H₄³⁺ as an irregular planar cluster, lowest π state: a lower bound from the local energy, built term by term

An electron moves around these fixed nuclei, with positions (x, y, z) in bohr:
  1: charge 1 at (0.5, 1.9, 0)
  2: charge 1 at (−0.2, −2.2, 0)
  3: charge 1 at (3, −0.1, 0)
  4: charge 1 at (−3.3, 0.4, 0)
E is the lowest level that is odd in z. In atomic units, without the constant repulsion between the nuclei, H = −∇²/2 + V, where V is the sum over the nuclei of −(charge)/(distance from the nucleus). The lowest such state is χ = z times a positive function, as it has no nodes beyond those that its symmetry forces. Since ∇²χ = 0, ∇²(χf) = χΔf, where Δf = ∇²f + 2∇χ·∇f/χ.
A variational calculation with many Gaussians gives E ≈ −0.8434 (computed). The task is to prove a lower bound without a basis set.

Terms that are alike share a coefficient, and are written as sums:
  Σ is over all the nuclei
  Σ_A is over nucleus 1
  Σ_B is over nucleus 2
  Σ_C is over nucleus 3
  Σ_D is over nucleus 4
  Σ_K is over the pair (1, 3), 3.2 apart
  Σ_L is over the pair (2, 3), 3.8 apart
  Σ_M is over the pair (2, 4), 4.0 apart
  Σ_N is over the pair (1, 4), 4.1 apart
  Σ_O is over the pair (1, 2), 4.2 apart
  Σ_T is over the triple (1, 2, 3)
Inside a sum, a, b and d are the electron's distances from the first, second and third nucleus. So |∇a| = 1 and Δa = 4/a, and c = ∇a·∇b is the cosine of the angle between the directions to the two nuclei. Also r² = x² + y² + z².

The local energy of φ = χ exp(−S) is
  W = Hφ/φ = V + ΔS/2 − |∇S|²/2.
For any state ψ of this symmetry, integration by parts gives ⟨ψ|H − W|ψ⟩ = ∫|∇ψ − ψ∇φ/φ|²/2 ≥ 0, so E ≥ inf W (Barta's inequality). Here S must be finite inside the region. It may have cusps, but no kink across a surface, which would add a delta function to W. W is concave in the coefficients of S, so optimizing them is a convex problem with one constraint for each configuration, and only a few constraints are active. Adding a multiple of f to S changes W at the rate Δf/2 − ∇S·∇f. It can raise the best bound by at most its coefficient times the sum of these rates, weighted by the active constraints' Lagrange multipliers. Limits are for ε → 0⁺. Where W diverges, the constraint is that its leading coefficient is not negative, and the rates are those of that coefficient. The rates use the printed coefficients. Multipliers and optimized values are only computed. The multipliers add up to 1, apart from those where W diverges, and negligible ones are left out. “Proved” means that W ≥ the bound was verified for all configurations by interval arithmetic on boxes, with 1/r as a coordinate far away, and with each pole bounded through its coefficient. Proved bounds are rounded down, and the gaps and their percentages come from the bounds and E as printed.

Start with S = α Σ_A(a) + β Σ_B(a) + γ Σ_C(a) + δ Σ_D(a), a product of orbitals on all the nuclei. W's poles at the nuclei must not be negative, so α ≥ 1/2, β ≥ 1/2, γ ≥ 1/2 and δ ≥ 1/2. But far away all the ∇a are parallel, so |∇S|² tends to at least 4, and the best bound is only −2. S needs each cusp only near its own nucleus.

Each new term comes from a scan of simple ones, with additive constants sized from the variational calculation. Every candidate in turn is added, with all the coefficients roughly optimized, and one is picked by how close its bound comes to the computed E, with a penalty for a long formula. The other candidates shown are sampled afterwards, favouring those that gain, but leaving out any that beat it or nearly tie. Pairs of the candidates shown are tried too, though some may be skipped. A pair is kept only if it looks clearly better than those tried that include the term picked and have no tiny coefficient. The search also tries dropping a term that it added earlier, or changing any additive constant in it. These tries are reported only when they are adopted.

Round 1. About 330 candidates are tried for a term ηf, including these:
  f = ln(Σ(exp(−0.4a))), for which, with m for the sum, ∇m = Σ((−0.4 exp(−0.4a))∇a), Δm = Σ((0.16 − 1.6/a) exp(−0.4a)) and Δf = Δm/m − |∇m|²/m².
  f = Σ_N(1/(a + b)), Δf = Σ_N(−4/(a(a + b)²) − 4/(b(a + b)²) + 4(1 + c)/(a + b)³).
  f = Σ_B(1/(5 + a²)), Δf = Σ_B(8a²/(5 + a²)³ − 10/(5 + a²)²).
  f = Σ_K((a − b)²/(a + b)²), Δf = Σ_K(8(a − b)/(a(a + b)²) − 8(a − b)/(b(a + b)²) + 4(1 − c)/(a + b)² − 8(a − b)²/(a(a + b)³) − 8(a − b)²/(b(a + b)³) + 12(1 + c)(a − b)²/(a + b)⁴).
  f = Σ_B(1/(2 + a²)), Δf = Σ_B(8a²/(2 + a²)³ − 10/(2 + a²)²).
With all the coefficients optimized again:
  f | best η | bound
  ln(Σ(exp(−0.4a))) | −1.7 | −0.862
  Σ_N(1/(a + b)) | −5.0 | −1.715
  Σ_B(1/(5 + a²)) | no gain (meaning under about 1% of what is left to gain)
  Σ_K((a − b)²/(a + b)²) | −0.80 | −1.465
  Σ_B(1/(2 + a²)) | no gain
Keep ln(Σ(exp(−0.4a))), so that S = α Σ_A(a) + β Σ_B(a) + γ Σ_C(a) + δ Σ_D(a) + η ln(Σ(exp(−0.4a))).
With η = −1.7, δ = 0.053, γ = 0.09, β = 0.12 and α = 0.144, E ≥ −0.8626 is proved, which leaves a gap of 0.019 to the computed E.
At the optimum, the active constraints are:
  (1) (0.16, 0.42, 2.33), 2.8 from nucleus 1: multiplier 0.75
  (2) (−1.1, −3.4, 0), 1.5 from nucleus 2: multiplier 0.12
  (3) (4, −0.1, 0), 1.0 from nucleus 3: multiplier 0.07
  (4) (0.5, 3.4, 0), 1.5 from nucleus 1: multiplier 0.06

Round 2. About 280 candidates are tried for a term ζf, including these:
  f = ln(Σ_A(exp(−a)) + 1.5 Σ_B(exp(−a)) + Σ_C(exp(−a)) + Σ_D(exp(−a))).
  f = y²/(2 + r²), Δf = 2/(2 + r²) − 18y²/(2 + r²)² + 8r²y²/(2 + r²)³.
  f = Σ_A(1/(5 + a²)), Δf = Σ_A(8a²/(5 + a²)³ − 10/(5 + a²)²).
  f = ln(Σ(1/(5 + a))), for which, with m for the sum, ∇m = Σ((−1/(5 + a)²)∇a), Δm = Σ(2/(5 + a)³ − 4/(a(5 + a)²)) and Δf = Δm/m − |∇m|²/m².
With all the coefficients optimized again:
  f | rates at (1), (2), (3), (4) | weighted sum | best ζ | bound
  ln(Σ_A(exp(−a)) + 1.5 Σ_B(exp(−a)) + Σ_C(exp(−a)) + Σ_D(exp(−a))) | 0.17, −0.31, −0.85, −0.25 | 0.016 | 0.032 | −0.8617
  y²/(2 + r²) | 0.12, −0.27, 0.055, −0.34 | 0.041 | 0.047 | −0.8609
  Σ_A(1/(5 + a²)) | 0.0052, 0.0072, 0.012, −0.015 | 0.0047 | 1.0 | −0.8587
  ln(Σ(1/(5 + a))) | 0.0030, 0.015, −0.016, 0.017 | 0.0040 | 1.7 | −0.8560
Keep ln(Σ(1/(5 + a))), so that S = α Σ_A(a) + β Σ_B(a) + γ Σ_C(a) + δ Σ_D(a) + η ln(Σ(exp(−0.4a))) + ζ ln(Σ(1/(5 + a))).
With ζ = 1.7, η = −2.005, δ = 0.09, γ = 0.121, β = 0.135 and α = 0.157, E ≥ −0.8565 is proved, which leaves a gap of 0.013.

Round 3. About 280 candidates are tried for a term κf, including these:
  f = ln(Σ_A(exp(−a)) + Σ_B(exp(−a)) + Σ_C(exp(−a)) + 2 Σ_D(exp(−a))).
  f = z²/(20 + r²)², Δf = 6/(20 + r²)² − 36z²/(20 + r²)³ + 24r²z²/(20 + r²)⁴.
  f = Σ_N((a − b)²/(a + b)²), Δf = Σ_N(8(a − b)/(a(a + b)²) − 8(a − b)/(b(a + b)²) + 4(1 − c)/(a + b)² − 8(a − b)²/(a(a + b)³) − 8(a − b)²/(b(a + b)³) + 12(1 + c)(a − b)²/(a + b)⁴).
  f = 1/Σ(a), for which, with m for the sum, ∇m = Σ((1)∇a), Δm = Σ(4/a) and Δf = 2|∇m|²/m³ − Δm/m².
With all the coefficients optimized again:
  f | best κ | bound
  ln(Σ_A(exp(−a)) + Σ_B(exp(−a)) + Σ_C(exp(−a)) + 2 Σ_D(exp(−a))) | 0.066 | −0.8544
  z²/(20 + r²)² | −2.3 | −0.8524
  Σ_N((a − b)²/(a + b)²) | no gain
  1/Σ(a) | 1.6 | −0.8532
Keep z²/(20 + r²)², so that S = α Σ_A(a) + β Σ_B(a) + γ Σ_C(a) + δ Σ_D(a) + η ln(Σ(exp(−0.4a))) + ζ ln(Σ(1/(5 + a))) + κz²/(20 + r²)².
With κ = −2.3, ζ = 1.7, η = −2.12, δ = 0.065, γ = 0.092, β = 0.138 and α = 0.162, E ≥ −0.8528 is proved, which leaves a gap of 0.0094.
At the optimum, the active constraints are:
  (1) (0.75, 0.03, 1.89), 2.7 from nucleus 1: multiplier 0.47
  (2) (0.3, 4.1, 0), 2.2 from nucleus 1: multiplier 0.2
  (3) (−2, −3.4, 0), 2.2 from nucleus 2: multiplier 0.18
  (4) (−0.48, 0.01, 1.54), 2.6 from nucleus 1: multiplier 0.12
  (5) (3.4, −0.1, 0), 0.40 from nucleus 3: multiplier 0.02
  (6) (−1/ε, 0.1/ε, 0.1/ε), far away: multiplier 0.01

Round 4. About 280 candidates are tried for a term νf, including these:
  f = Σ_A(ln(2 + a²)), Δf = Σ_A(10/(2 + a²) − 4a²/(2 + a²)²).
  f = Σ_C(a²/(10 + a)), Δf = Σ_C(10/(10 + a) − 8a/(10 + a)² + 2a²/(10 + a)³).
  f = Σ_A(ln(20 + a²)), Δf = Σ_A(10/(20 + a²) − 4a²/(20 + a²)²).
  f = Σ_A(1/(2 + a²)), Δf = Σ_A(8a²/(2 + a²)³ − 10/(2 + a²)²).
  f = Σ_K((a − b)²), Δf = Σ_K(20 − 8a/b − 8b/a − 4c).
One more from the sample is left out, because its weighted sum of rates is unreliable.
With all the coefficients optimized again:
  f | rates at (1), (2), (3), (4), (5), (6) | weighted sum | best ν | bound
  Σ_A(ln(2 + a²)) | 0.080, −0.14, −0.22, 0.15, −0.19, 0 | −0.016 | −0.015 | −0.8523
  Σ_C(a²/(10 + a)) | 0.165, −0.239, −0.327, 0.106, 0.391, −1.31 | −0.022 | −0.018 | −0.8521
  Σ_A(ln(20 + a²)) | 0.065, 0.0017, −0.14, 0.088, −0.054, 0 | 0.015 | 0.19 | −0.8503
  Σ_A(1/(2 + a²)) | 0.010, 0.051, 0.0076, 0.0026, 0.021, 0 | 0.017 | 0.13 | −0.8507
  Σ_K((a − b)²) | 1.3, −1.8, 0.30, 0.37, −26, 0 | −0.17 | no gain
Keep Σ_A(ln(20 + a²)), so that S = α Σ_A(a) + β Σ_B(a) + γ Σ_C(a) + δ Σ_D(a) + η ln(Σ(exp(−0.4a))) + ζ ln(Σ(1/(5 + a))) + κz²/(20 + r²)² + ν Σ_A(ln(20 + a²)).
With ν = 0.2, κ = −2.2, ζ = 1.7, η = −2.13, δ = 0.063, γ = 0.09, β = 0.143 and α = 0.1165, E ≥ −0.8505 is proved, which leaves a gap of 0.0071.
At the optimum, the active constraints with the largest multipliers are:
  (1) (0.5, −0.1, 3.5), 4.0 from nucleus 1: multiplier 0.344
  (2) (−2.1, −3.5, 0), 2.3 from nucleus 2: multiplier 0.2
  (3) (0.77, 0.27, 1.55), 2.3 from nucleus 1: multiplier 0.18
  (4) (−0.4, 0.3, 1.1), 2.1 from nucleus 1: multiplier 0.18

Round 5. About 270 candidates are tried for a term τf, including these:
  f = ln(Σ_A(exp(−a)) + Σ_B(exp(−a)) + Σ_C(exp(−a)) + 2 Σ_D(exp(−a))).
  f = Σ_O(ln(a + b)), Δf = Σ_O(4/(a(a + b)) + 4/(b(a + b)) − 2(1 + c)/(a + b)²).
  f = Σ_N(ln(2 + (a − b)²)), Δf = Σ_N(8(a − b)/(a(2 + (a − b)²)) − 8(a − b)/(b(2 + (a − b)²)) + 4(1 − c)/(2 + (a − b)²) + 8(a − b)²(c − 1)/(2 + (a − b)²)²).
  f = Σ_L((a − b)⁴), Δf = Σ_L(16(a − b)³/a − 16(a − b)³/b + 24(1 − c)(a − b)²).
With all the coefficients optimized again:
  f | best τ | bound
  ln(Σ_A(exp(−a)) + Σ_B(exp(−a)) + Σ_C(exp(−a)) + 2 Σ_D(exp(−a))) | 0.036 | −0.8491
  Σ_O(ln(a + b)) | no gain
  Σ_N(ln(2 + (a − b)²)) | no gain
  Σ_L((a − b)⁴) | −0.000031 | −0.8493
Keep ln(Σ_A(exp(−a)) + Σ_B(exp(−a)) + Σ_C(exp(−a)) + 2 Σ_D(exp(−a))), so that S = α Σ_A(a) + β Σ_B(a) + γ Σ_C(a) + δ Σ_D(a) + η ln(Σ(exp(−0.4a))) + ζ ln(Σ(1/(5 + a))) + κz²/(20 + r²)² + ν Σ_A(ln(20 + a²)) + τ ln(Σ_A(exp(−a)) + Σ_B(exp(−a)) + Σ_C(exp(−a)) + 2 Σ_D(exp(−a))).
With τ = 0.04, ν = 0.2, κ = −2.3, ζ = 1.7, η = −2.32, δ = 0.053, γ = 0.079, β = 0.132 and α = 0.109, E ≥ −0.8494 is proved, which leaves a gap of 0.0060.
At the optimum, the active constraints are:
  (1) (−0.5, −2.4, 2.7), 2.7 from nucleus 2: multiplier 0.44
  (2) (0.47, 0.65, 1.46), 1.9 from nucleus 1: multiplier 0.25
  (3) (0.7, 2.6, 2.4), 2.5 from nucleus 1: multiplier 0.16
  (4) (−0.7, 0.3, 0.9), 2.2 from nucleus 1: multiplier 0.11
  (5) (3.4, −0.1, 0), 0.40 from nucleus 3: multiplier 0.02
  (6) (−1.6, −3.8, 0), 2.1 from nucleus 2: multiplier 0.02

Round 6. About 270 candidates are tried for a term ξf, including these:
  f = Σ_M(a/(3 + b)), Δf = Σ_M(4/(a(3 + b)) − 4a/(b(3 + b)²) − 2c/(3 + b)² + 2a/(3 + b)³).
  f = Σ_B(ln(20 + a²)), Δf = Σ_B(10/(20 + a²) − 4a²/(20 + a²)²).
  f = Σ_T(ln(a² + b² + d²)).
  f = Σ_L(ln(a + b)), Δf = Σ_L(4/(a(a + b)) + 4/(b(a + b)) − 2(1 + c)/(a + b)²).
  f = Σ_O(ln(a + b)).
  f = x²/(20 + r²), Δf = 2/(20 + r²) − 18x²/(20 + r²)² + 8r²x²/(20 + r²)³.
  f = Σ_K((a − b)⁴), Δf = Σ_K(16(a − b)³/a − 16(a − b)³/b + 24(1 − c)(a − b)²).
With all the coefficients optimized again:
  f | rates at (1), (2), (3), (4), (5), (6) | weighted sum | best ξ | bound
  Σ_M(a/(3 + b)) | −0.0073, 0.025, −0.037, 0.045, −0.010, −0.0015 | 0.0018 | no gain
  Σ_B(ln(20 + a²)) | −0.0056, 0.074, −0.11, 0.13, −0.078, 0.017 | 0.012 | 0.20 | −0.8477
  Σ_T(ln(a² + b² + d²)) | −0.174, 0.303, −0.174, 0.285, −0.0641, −0.227 | −0.0031 | no gain
  Σ_L(ln(a + b)) | −0.087, 0.072, −0.095, 0.084, 0.71, −0.11 | −0.014 | −0.051 | −0.8488
  Σ_O(ln(a + b)) | −0.0966, 0.150, −0.0984, 0.224, −0.107, −0.117 | −0.00059 | no gain
  x²/(20 + r²) | 0.026, 0.041, 0.027, 0.023, −0.19, −0.012 | 0.025 | 0.070 | −0.8479
  Σ_K((a − b)⁴) | 0.085, 9.8, 8.5, 6.6, −500, 0.048 | −5.4 | −0.000088 | −0.8487
Keep Σ_B(ln(20 + a²)), so that S = α Σ_A(a) + β Σ_B(a) + γ Σ_C(a) + δ Σ_D(a) + η ln(Σ(exp(−0.4a))) + ζ ln(Σ(1/(5 + a))) + κz²/(20 + r²)² + ν Σ_A(ln(20 + a²)) + τ ln(Σ_A(exp(−a)) + Σ_B(exp(−a)) + Σ_C(exp(−a)) + 2 Σ_D(exp(−a))) + ξ Σ_B(ln(20 + a²)).
With ξ = 0.2, τ = 0.06, ν = 0.25, κ = −2, ζ = 1.6, η = −2.41, δ = 0.047, γ = 0.0686, β = 0.0756 and α = 0.096, E ≥ −0.8479 is proved, which leaves a gap of 0.0045.

In all, S = 0.096 Σ_A(a) + 0.0756 Σ_B(a) + 0.0686 Σ_C(a) + 0.047 Σ_D(a) − 2.41 ln(Σ(exp(−0.4a))) + 1.6 ln(Σ(1/(5 + a))) − 2z²/(20 + r²)² + 0.25 Σ_A(ln(20 + a²)) + 0.06 ln(Σ_A(exp(−a)) + Σ_B(exp(−a)) + Σ_C(exp(−a)) + 2 Σ_D(exp(−a))) + 0.2 Σ_B(ln(20 + a²))
gives E ≥ −0.8479. The gap is 0.53% of the binding energy, −E.